Casimir bounds for Ni₁₁Cu₃ as a 14-site fragment of the honeycomb lattice

Sites 1, 3, 4, 5, 6, 8, 9, 10, 12, 13, 14 are Ni²⁺ (s = 1); sites 2, 7, 11 are Cu²⁺ (s = 1/2). H = Σ J Sᵢ·Sⱼ over 14 bonds (model values, cm⁻¹):
J = 60 on 2–5, 5–7, 7–9, 9–11
J = 20 on 1–2, 3–6, 5–6, 9–10, 10–12, 11–14
J = 12 on 3–4, 6–8, 8–10, 12–13
Bound E₀, the lowest of its 1,417,176 energies, by splitting H into solvable pieces.

Bounds are rounded outwards (lower ones down, upper ones up). Gaps, the slack and its shares come from the printed numbers.

If H is a sum of pieces, E₀ is at least the sum of their lowest eigenvalues. S(A) sums the spins on the sites A, so S(A)² = Σ s(s+1) + 2Σ Sᵢ·Sⱼ. Two such spins of sizes a and b, coupled to c (written a ⊗ b → c), have S(A)·S(B) = [c(c+1) − a(a+1) − b(b+1)]/2. Images are under (1 14)(2 11)(3 12)(4 13)(5 9)(6 10).

Minimizing each bond, E₀ ≥ −2×20×(1/2)×(1 + 1) − 4×60×(1/2)×(1 + 1) − 4×12×1×(1 + 1) − 4×20×1×(1 + 1) = −536. That would need S₆·S(3,5,8) = −3×2 = −6, below its minimum −4.

A star is a site with some of its neighbours. A linear program shares the couplings among stars:
  12 S₅·S(2,6,7) ≥ −12×1×(2 + 1) = −36; likewise S₉·S(7,10,11)
  8 S₆·S(3,5,8) ≥ −8×1×(3 + 1) = −32; likewise S₁₀·S(8,9,12)
  20 S₂·S(1,5) ≥ −20×(1/2)×(2 + 1) = −30; likewise S₁₁·S(9,14)
  12 S₃·S(4,6) ≥ −12×1×(2 + 1) = −36; likewise S₁₂·S(10,13)
  48 S₇·S(5,9) ≥ −48×(1/2)×(2 + 1) = −72
  4 S₈·S(6,10) ≥ −4×1×(2 + 1) = −12
  28 S₂·S₅ ≥ −28×(1/2)×(1 + 1) = −28; likewise S₉·S₁₁
Pairs in several pieces get their full J: 28 + 20 + 12 = 60 on 2–5; 12 + 8 = 20 on 3–6, 5–6; 48 + 12 = 60 on 5–7; 8 + 4 = 12 on 6–8 (and pairs equivalent by symmetry). So E₀ ≥ −2×36 − 2×32 − 2×30 − 2×36 − 72 − 12 − 2×28 = −408.

Any state's mean energy bounds E₀ from above. A collinear state with 2, 4, 6, 7, 10, 11, 13 down satisfies every bond and gives −4×30 − 4×20 − 4×12 − 2×10 = −268. In a coupled state Sᵢ acts as gᵢS(A) (projection theorem), with g = 1 at first. Joining A to B adds the energy K times the product S(A)·S(B), where K = Σ J gᵢgⱼ over the bonds between them:
  Align S(1,14) to 2: g = 1/2.
  Align S(4,6) to 2: g = 1/2.
  Align S(10,13) to 2: g = 1/2.
  S₉ with S₁₁, 1 ⊗ 1/2 → 1/2: product (0.75 − 2 − 0.75)/2 = −1, K = 60, energy −60; g scales by (2 − 1)/0.75 = 4/3 and −1/3.
  S₃ with S(4,6), 1 ⊗ 2 → 1: product (2 − 2 − 6)/2 = −3, K = 12×(1/2) + 20×(1/2) = 16, energy −48; g scales by (2 − 3)/2 = −1/2 and 3/2.
  S(10,13) with S₁₂, 2 ⊗ 1 → 1: product (2 − 6 − 2)/2 = −3, K = 20×(1/2) + 12×(1/2) = 16, energy −48; g scales by (6 − 3)/2 = 3/2 and −1/2.
  S₂ with S₅, 1/2 ⊗ 1 → 1/2: product (0.75 − 0.75 − 2)/2 = −1, K = 60, energy −60; g scales by (0.75 − 1)/0.75 = −1/3 and 4/3.
  S(3,4,6) with S(10,12,13), 1 ⊗ 1 → 2: product (6 − 2 − 2)/2 = 1, K = 0, energy 0; g scales by 1/2 and 1/2.
  S(3,4,6,10,12,13) with S₈, 2 ⊗ 1 → 1: product (2 − 6 − 2)/2 = −3, K = 2×12×(3/8) = 9, energy −27; g scales by (6 − 3)/2 = 3/2 and −1/2.
  S(2,5) with S(9,11), 1/2 ⊗ 1/2 → 1: product (2 − 0.75 − 0.75)/2 = 0.25, K = 0, energy 0; g scales by 1/2 and 1/2.
  S(2,5,9,11) with S₇, 1 ⊗ 1/2 → 1/2: product (0.75 − 2 − 0.75)/2 = −1, K = 2×60×(2/3) = 80, energy −80; g scales by (2 − 1)/0.75 = 4/3 and −1/3.
  S(2,5,7,9,11) with S(3,4,6,8,10,12,13), 1/2 ⊗ 1 → 1/2: product (0.75 − 0.75 − 2)/2 = −1, K = 2×20×(9/16)×(8/9) = 20, energy −20; g scales by (0.75 − 1)/0.75 = −1/3 and 4/3.
  S(1,14) with S(2…13), 2 ⊗ 1/2 → 3/2: product (3.75 − 6 − 0.75)/2 = −1.5, K = 2×20×(2/27)×(1/2) = 40/27, energy −20/9.
So E₀ ≤ −2×60 − 2×48 − 27 − 80 − 20 − 20/9 = −3107/9, with S = 3/2.

method | certified E₀ | relative gap to −372.63
14 bonds | ≥ −536.00 | 44%
+ 22 stars | ≥ −408.00 | 9.5%
+ mixtures of S(A)², S(B)², S(A)·S(B) on pairs, ≤ 6 connected sites, stars or bicliques (0.3 s) | ≥ −408.00 | 9.5%
SDP, ⟨O†O⟩ ≥ 0 for O linear in the spins (49 moments, <0.1 s) | ≥ −598.93 | 61%
SDP, O quadratic (2038 moments, 5 s) | ≥ −377.44 | 1.3%
collinear | ≤ −268.00 | 28%
coupled | ≤ −345.22 | 7.4%
matrix-product state (80 multiplets kept, S = 3/2, 2 s) | ≤ −372.63 | 0

Uncertified ⟨Sᵢ·Sⱼ⟩, averaged over images, in the matrix-product state (coupled state in brackets): −0.503 (−0.056) on 1–2, −0.873 (−1.000) on 2–5, −1.571 (−1.500) on 3–4, −1.336 (−1.500) on 3–6, −1.073 (−0.500) on 5–6, −0.700 (−0.667) on 5–7, −1.235 (−1.125) on 6–8. The last split's slack, −372.63 + 408 = 35.37, divides among its pieces by how far their means in that state (from unrounded correlations) exceed their minima:
piece | mean | minimum | share with images
12 S₅·S(2,6,7) | −31.76 | −36 | 24%
28 S₂·S₅ | −24.45 | −28 | 20%
8 S₆·S(3,5,8) | −29.16 | −32 | 16%
20 S₂·S(1,5) | −27.5 | −30 | 14%
48 S₇·S(5,9) | −67.2 | −72 | 14%
12 S₃·S(4,6) | −34.9 | −36 | 6%
4 S₈·S(6,10) | −9.9 | −12 | 6%